Γ₈⊗t₂ Jahn–Teller model: which of two sectors lies lower

An electronic quartet is coupled to three degenerate vibrations aᵢ through Hermitian 4×4 matrices with ΓᵢΓₖ + ΓₖΓᵢ = 2δᵢₖ. Their number of quanta, N = Σaᵢ†aᵢ, has no cut-off, and in units of one quantum
H = N + ΣᵢΓᵢ(aᵢ + aᵢ†).
E₁ is the lowest energy among the states that H connects to a state with no quanta, and E₂ the same for a state of one quantum that ΣΓᵢaᵢ annihilates. Enclose E₂ − E₁.

Bounds, which may include a small safety margin, are rounded outwards (lower ones down, upper ones up), and pivots are rounded down. Gaps come from the printed numbers.

First sector. With A = ΣΓᵢaᵢ, anticommutation gives AA† + A†A = 2N + 3. So repeated A† generates a chain from N = 0, along which A†A takes the values 0, 3, 2, 5, 4, …. In this chain d(n) = ⟨n|H|n⟩ and β(n) = ⟨n−1|H|n⟩², counting sites from 0.
d(2j) = 2j, β(2j) = 2j.
d(2j+1) = 2j + 1, β(2j+1) = 2j+3.
Thus d = 0, 1, 2, 3, 4, 5, 6, 7, … and β = 0, 3, 2, 5, 4, 7, 6, 9, ….

Second sector. The other chain is built likewise from N = 1, along which A†A takes the values 0, 5, 2, 7, 4, ….
d(2j) = 2j + 1, β(2j) = 2j.
d(2j+1) = 2j + 2, β(2j+1) = 2j+5.
Thus d = 1, 2, 3, 4, 5, 6, 7, 8, … and β = 0, 5, 2, 7, 4, 9, 6, 11, ….

In the first sector, ψ = (20, −19, 12, −7, 3, −1) has Σψ² = 964 and Σdψ² = 361 + 288 + 147 + 36 + 5 = 837, and the links subtract 2(380√3 + 228√2 + 84√5 + 21√4 + 3√7) ≥ 2436.77, so ⟨H⟩ ≤ (837 − 2436.77)/964 ≤ −1.659. For any weight q > 0, a link can lower the energy by at most qψ(n)² + (β/q)ψ(n−1)², by a completed square. So H ≥ diag R, with R(n) = d(n) − q(n) − β(n+1)/q(n+1) and q(0) = 0. In the second sector, q(2j) = 0.8(2j) and q(2j+1) = 0.625(2j+5) give
R(2j) = 2j + 1 − 0.8(2j) − 1.6 = 0.4j − 0.6,
R(2j+1) = 2j + 2 − 0.625(2j+5) − 1.25 = 0.75j − 2.375.
Beyond site 4, R(n) ≥ R(5) = −0.875 ≥ x = −1.14, so there the pivots of H − x, eliminated inwards by p(n) = d(n) − x − β(n+1)/p(n+1), are at least q(n). From q(5) = 5.625, rounding down:
p(4): 6.14 − 9/5.625 → 4.54
p(3): 5.14 − 4/4.54 → 4.258
p(2): 4.14 − 7/4.258 → 2.496
p(1): 3.14 − 2/2.496 → 2.338
p(0): 2.14 − 5/2.338 → 0.001
All are positive, so E₂ ≥ −1.14 > −1.659 ≥ E₁.

Conversely, for E₂, ψ = (20, −19, 10, −6, 2) has Σψ² = 901 and Σdψ² = 400 + 722 + 300 + 144 + 20 = 1586, and the links subtract 2(380√5 + 190√2 + 60√7 + 12√4) ≥ 2602.3, so ⟨H⟩ ≤ (1586 − 2602.3)/901 ≤ −1.127. For E₁, q(2j) = 0.625(2j) and q(2j+1) = 0.625(2j+3) give
R(2j) = 2j − 0.625(2j) − 1.6 = 0.75j − 1.6,
R(2j+1) = 2j + 1 − 0.625(2j+3) − 1.6 = 0.75j − 2.475.
Beyond site 5, R(n) ≥ R(7) = −0.225 ≥ x = −1.665, and from q(6) = 3.75:
p(5): 6.665 − 6/3.75 → 5.065
p(4): 5.665 − 7/5.065 → 4.282
p(3): 4.665 − 4/4.282 → 3.73
p(2): 3.665 − 5/3.73 → 2.324
p(1): 2.665 − 2/2.324 → 1.804
p(0): 1.665 − 3/1.804 → 0.002
Hence 0.519 ≤ E₂ − E₁ ≤ −1.127 + 1.665 = 0.538.

With more digits, and the two gaps' sum relative to the splitting of about 0.525:
last site kept | E₁ | E₂ | both gaps/splitting | decided | time
1 | [−2.06, −1.30] | [−1.63, −0.79] | 3.0 | no | 4 ms
2 | [−1.73, −1.52] | [−1.63, −0.99] | 1.6 | no | 6 ms
4 | [−1.667, −1.653] | [−1.140, −1.128] | 0.050 | yes | 5 ms
6 | [−1.66231, −1.66186] | [−1.13769, −1.13733] | 0.0015 | yes | 6 ms
8 | [−1.6621589, −1.6621513] | [−1.1376148, −1.1376086] | 2.6e-5 | yes | 6 ms
So 0.524536 ≤ E₂ − E₁ ≤ 0.524551 from the last row, against 1 without the coupling. The last row's upper states have ⟨N⟩ ≈ 0.865, against ⟨N⟩ ≈ 1.83 (uncertified).

With the couplings scaled by λ:
λ | E₂ − E₁
0.25 | [0.908, 0.909]
0.5 | [0.769, 0.770]
0.75 | [0.640, 0.641]
1 | [0.524, 0.525]
1.25 | [0.421, 0.422]
1.5 | [0.334, 0.335]
2 | [0.205, 0.206]